Weighted clusters for the spin-1/2 ring-exchange model on a four-coordinated tetragonal net, J = (1, 0.4, 0.3), K = 0.1

Spins 1/2 sit on an infinite four-coordinated tetragonal net. Its 3D cell has eight sites (A1 to A8), and A6(0,−1,1) is A6 shifted by (0,−1,1) cells. Each cell's 16 bonds form three symmetry classes:
class 1, J₁ = 1: A1–A2, A1–A3, A2–A5, A3–A5, A4–A6, A4–A7, A6–A8, A7–A8 (making squares)
class 2, J₂ = 0.4: A1–A4, A2–A6(0,−1,1), A3–A7(−1,0,1), A5–A8(−1,−1,0) (making dimers)
class 3, J₃ = 0.3: A1–A5(1,0,0), A2–A3(0,−1,0), A4–A8(0,−1,0), A6–A7(−1,0,0) (making dimers)
H = Σ J Sᵢ·Sⱼ + K Σ R counts each bond once, with K = 0.1 and ħ = 1. Each cell has a term R on the rings A1–A4–A8(0,−1,0)–A5(1,0,0) and A2–A3(0,−1,0)–A7(−1,−1,1)–A6(0,−1,1). It is the cyclic permutation of the four spins plus its inverse. Bound the ground-state energy per site, e.

Bounds are rounded outwards (lower ones down, upper ones up). Gaps and percentages come from the printed numbers.

Let c₁, c₂, c₃ be the means of ⟨S·S⟩ over each class and r that of ⟨R⟩ over the rings. Then e = c₁ + 0.2 c₂ + 0.15 c₃ + 0.025 r. One bond has S·S = −3/4, 1/4 at total spin 0, 1, with levels −0.75, 0.25 in class 1; −0.3, 0.1 in class 2; −0.225, 0.075 in class 3. R lies between −2 and 2. Term by term, e ≥ −0.75 − (1/2) × 0.3 − (1/2) × 0.225 − (1/4) × 0.2 = −1.0625.

Any state bounds e from above. These repeat a unit along the given cell vectors, perhaps with commuting or disjoint gates on top, so that interval arithmetic can evaluate them on the infinite lattice.
optimized unit | repeated by | e ≤
16 unentangled spins | (1,1,0) (1,0,−1) (1,−1,0) | −0.3375 + 10⁻⁶
one 16-site cluster | (1,1,0) (1,0,−1) (1,−1,0) | −0.4978
one 16-site cluster joined by four 4-site gates | (1,1,0) (1,0,−1) (1,−1,0) | −0.5018

For Anderson's cluster bound, spread one cell's total couplings, 8 for c₁, 1.6 for c₂, 1.2 for c₃ and 0.2 for r, over the matching terms in a cluster, to make an operator W. Averaged over its symmetry copies, ⟨W⟩ = 8e in the ground state, so e ≥ λ/8 for its lowest eigenvalue λ. The weights can be tuned, and other terms added with weights that cancel over equivalent places, since neither changes that average. These are six of 48 clusters tried with tuned weights, each the best trade-off of bound and simplicity in its size range, except IV, picked as a weaker contrast:
I, A1 with its four neighbours and two further sites: A1, A5(1,0,0), A3, A2, A4, A8(0,−1,0), A5
II, a class-1 bond with its six neighbours and one further site: A1, A2, A3, A5, A5(1,0,0), A3(0,−1,0), A6(0,−1,1), A4, A8(0,−1,0)
III, a class-1 bond with its six neighbours and three further sites: A1, A2, A3, A5, A5(1,0,0), A3(0,−1,0), A6(0,−1,1), A4, A8(0,−1,0), A7(−1,−1,1), A8(−1,−1,0)
IV, an octagon with four of its 16 neighbours: A1, A3, A2(0,1,0), A5(0,1,0), A8(−1,0,0), A7(−1,0,0), A6, A4, A3(0,0,−1), A6(0,0,1), A2(0,1,−1), A7(−1,0,1)
V, a class-1 bond with its six neighbours and five further sites: A1, A2, A3, A5, A5(1,0,0), A3(0,−1,0), A6(0,−1,1), A4, A8(0,−1,0), A7(−1,−1,1), A8(−1,−1,0), A2(0,1,0), A7(−1,0,1)
VI, a square with its eight neighbours and four further sites: A1, A4, A8(0,−1,0), A5(1,0,0), A2, A7, A3(1,0,0), A6(0,−1,0), A3, A6, A2(1,0,0), A7(0,−1,0), A5, A8, A1(1,0,0), A4(0,−1,0)

The table has certified lower bounds on e, with the number of free weights in brackets. The gap is from a row's best bound to the best trial state's energy, relative to 0.5081, that state's depth below the infinite-temperature energy 0.00625.
cluster | sites | bonds by class | equal weights | tuned weights | added pair terms | added four-site terms | gap | seconds
I | 7 | 4+2+2 | −0.6100 | −0.5462 (5) | −0.5413 (7) | −0.5413 (8) | 7.8% | 0.1
II | 9 | 4+3+3 | −0.5844 | −0.5453 (7) | −0.5397 (16) | −0.5391 (59) | 7.3% | 1
III | 11 | 4+5+4 | −0.5957 | −0.5406 (11) | −0.5343 (30) | not run | 6.4% | 2
IV | 12 | 4+6+4 | −0.8239 | −0.7590 (2) | none free | none free | 51% | 0.3
V | 13 | 4+6+5 | −0.5836 | −0.5369 (13) | −0.5314 (51) | not run | 5.8% | 29
VI | 16 | 16+2+2 | −0.5512 | −0.5319 (3) | −0.5291 (4) | not run | 5.4% | 23
On VI, tuned weights close 39% of the gap from −0.5512 and added pair terms 5.7%. The 11 sites of III beat the 12 of IV by 0.2247.

Number the sites of VI from 1 to 16. Each row's terms share its weight evenly.
for | terms | equal weight | mean in a ground state of that W | tuned weight
c₁ | 1–5, 2–6, 3–8, 4–7 | 2 | −0.414 | 3.6
c₁ | 1–9, 2–10, 3–12, 4–11 | 2 | −0.414 | 3.6
c₁ | 5–13, 6–14, 7–15, 8–16 | 2 | −0.498 | 0.4
c₁ | 9–13, 10–14, 11–15, 12–16 | 2 | −0.498 | 0.4
c₂ | 1–2, 3–4 | 1.6 | −0.268 | 1.6
c₃ | 1–4, 2–3 | 1.2 | −0.199 | 1.2
r | 1–2–3–4 | 0.2 | −0.478 | 0.2
Equal weights let c₁ be −0.498 on 5–13 but −0.414 on the equivalent 1–9. Tuning gives these two terms the weights 0.10 and 0.90, and both means become −0.466 in a mixture of the tuned W's lowest states. For total Sᶻ = 0, 1, 2, 3, 4, W's lowest levels are −4.2545, −4.1786, −4.0670, −3.8994, −3.6667, and no other sector goes below the least of them. With these rounded weights, interval Cholesky factorization proves W ≥ −4.2546, so e ≥ −0.5319.

That optimum still tells apart operators that the lattice makes equivalent. Added terms equalize the set below.
added terms | mean beforehand | weight
S·S on 1–13, 2–14, 3–16, 4–15 | 0.239 | −3.08
S·S on 5–9, 6–10, 7–11, 8–12 | 0.250 | 3.08
The seven earlier weights are now 3.82, 3.82, 0.18, 0.18, 1.6, 1.2, 0.2. With this rounding, W ≥ −4.2327, so e ≥ −0.5291, a gain of 0.0028.

So −0.5291 ≤ e ≤ −0.5018, which is 0.1643 to 0.1916 below the unentangled state's −0.3375. Diagonalizing 16 sites with periods (1,1,0) (1,0,−1) (1,−1,0) gives an uncertified −0.5282.
uncertified mean | optimum of cluster VI | best trial state | difference × coefficient in e
c₁ | −0.4674 | −0.4676 | −0.0002
c₂ | −0.1760 | −0.1010 | 0.0150
c₃ | −0.1379 | −0.0906 | 0.0071
r | −0.2318 | −0.0190 | 0.0053
The last column adds up to 0.0272, which differs from cluster VI's gap of 0.0273 owing to rounding.

Retuning cluster V, without added terms, at other values of K gives these bounds, beside its uncertified means:
K | e ≥ | c₁ | c₂ | c₃ | r
−0.5 | −0.6320 | −0.45 | −0.07 | −0.05 | 1.30
−0.3 | −0.5747 | −0.46 | −0.13 | −0.11 | 0.99
−0.1 | −0.5396 | −0.47 | −0.19 | −0.17 | 0.40
0.3 | −0.5679 | −0.43 | −0.20 | −0.18 | −0.92
0.5 | −0.6227 | −0.40 | −0.20 | −0.20 | −1.23
0.9 | −0.7683 | −0.31 | −0.23 | −0.23 | −1.67
Used as a trial state at another K, the original ground state has energy e + (0.25 r)(K − 0.1), which can't be below that row's bound. Since e ≤ −0.5018, K = 0.5 gives r ≥ (−0.6227 + 0.5018)/0.1 ≥ −1.209 and K = −0.3 gives r ≤ (−0.5747 + 0.5018)/(−0.1) ≤ 0.729.